Six strictly correlated electrons in a row of three Gaussian dots

On a continuous line, the density ρ is a sum of normalized peaks, with weights 1 for exp(−0.25x²), 2 for exp(−0.5(x − 3)²) and 3 for exp(−0.25(x − 6)²). Pairs at distance d repel with w = 1/d. V is the least mean repulsion of any plan, a joint distribution of the six positions with density ρ.

Bounds on the repulsion are rounded outwards (lower ones down, upper ones up). Gaps come from the printed numbers.

Let N(x) be the mean number to the left of x. For falling, convex w, Seidl's plan is optimal (Colombo, De Pascale and Di Marino): draw t uniformly from (0, 1), and put the electrons where N(x) = t, t + 1, t + 2, t + 3, t + 4 and t + 5. It keeps the count in every interval as steady as whole numbers allow. Here the electrons' territories meet at x = 1.52, 2.96, 4.11, 5.41 and 6.61.

To bound its energy, cut t into K equal slices. Since w is convex, a pair's mean repulsion in a slice is at least w at its mean distance (Jensen), and at most the chord of w there, drawn across all distances that the positions' ranges allow (w at the least, if they are unbounded). For K = 5, with the chords from unrounded positions:
t | ranges of the positions | mean positions | repulsion ≥ | ≤
0 to 0.2 | −∞ to −1.19, 1.52 to 1.92, 2.96 to 3.18, 4.11 to 4.37, 5.41 to 5.65, 6.61 to 6.88 | −1.98, 1.73, 3.07, 4.24, 5.53, 6.74 | 6.01 | 6.39
0.2 to 0.4 | −1.19 to −0.36, 1.92 to 2.24, 3.18 to 3.40, 4.37 to 4.64, 5.65 to 5.89, 6.88 to 7.19 | −0.753, 2.085, 3.289, 4.502, 5.769, 7.032 | 6.26 | 6.45
0.4 to 0.6 | −0.36 to 0.33, 2.24 to 2.50, 3.40 to 3.62, 4.64 to 4.90, 5.89 to 6.12, 7.19 to 7.57 | −0.01, 2.37, 3.51, 4.77, 6.00, 7.37 | 6.36 | 6.56
0.6 to 0.8 | 0.33 to 0.98, 2.50 to 2.74, 3.62 to 3.86, 4.90 to 5.16, 6.12 to 6.36, 7.57 to 8.12 | 0.66, 2.62, 3.74, 5.03, 6.24, 7.82 | 6.39 | 6.61
0.8 to 1 | 0.98 to 1.52, 2.74 to 2.96, 3.86 to 4.11, 5.16 to 5.41, 6.36 to 6.61, 8.12 to ∞ | 1.26, 2.85, 3.98, 5.29, 6.48, 8.74 | 6.25 | 6.80

Averaging over the slices, with the last upper bound standing for V in gap/V:
K | V ≥ | V ≤ | gap/V | time
1 | 6.15 | no bound | – | 0.02 s
2 | 6.22 | 8.33 | 34% | 0.02 s
5 | 6.254 | 6.562 | 4.9% | 0.05 s
20 | 6.2680 | 6.2925 | 0.39% | 0.2 s
100 | 6.26910 | 6.27100 | 0.030% | 0.8 s
500 | 6.269200 | 6.269406 | 0.0033% | 4 s

The dual certificate is the Kantorovich potential u, whose slope at x is the leftward force from the other electrons when one is at x. With u(−∞) = 0, uncertified and from unrounded positions:
x | ρ | N(x) | the others | u′ | u
−3 | 0.030 | 0.017 | 1.6, 3.0, 4.1, 5.4, 6.6 | 0.12 | 0.75
−2 | 0.10 | 0.079 | 1.7, 3.0, 4.2, 5.5, 6.7 | 0.17 | 0.90
−1 | 0.22 | 0.240 | 2.0, 3.2, 4.4, 5.7, 6.9 | 0.24 | 1.10
0 | 0.29 | 0.503 | 2.4, 3.5, 4.8, 6.0, 7.4 | 0.35 | 1.39
1 | 0.33 | 0.806 | 2.7, 3.9, 5.2, 6.4, 8.1 | 0.56 | 1.83
2 | 0.60 | 1.246 | −1.0, 3.2, 4.4, 5.7, 6.9 | 0.83 | 2.53
3 | 0.92 | 2.034 | −2.6, 1.6, 4.1, 5.5, 6.7 | 0.46 | 3.33
4 | 0.80 | 2.916 | 1.3, 2.9, 5.3, 6.5, 8.7 | −0.13 | 3.39
5 | 0.77 | 3.674 | 0.6, 2.6, 3.7, 6.2, 7.7 | −0.003 | 3.29
6 | 0.86 | 4.497 | 0.0, 2.4, 3.5, 4.8, 7.4 | −0.38 | 3.15
7 | 0.66 | 5.281 | −0.8, 2.1, 3.3, 4.5, 5.7 | −0.92 | 2.40
8 | 0.31 | 5.764 | 0.9, 2.7, 3.8, 5.1, 6.3 | −0.59 | 1.64
9 | 0.089 | 5.949 | 1.4, 2.9, 4.0, 5.3, 6.5 | −0.33 | 1.20

Moving the peaks, with their shapes fixed (K = 200):
centres | V ≥ | V ≤
0, 1.5, 3 | 9.7800 | 9.7811
0, 2.25, 4.5 | 7.73278 | 7.73361
0, 4.5, 9 | 4.70840 | 4.70899
0, 6, 12 | 4.02490 | 4.02545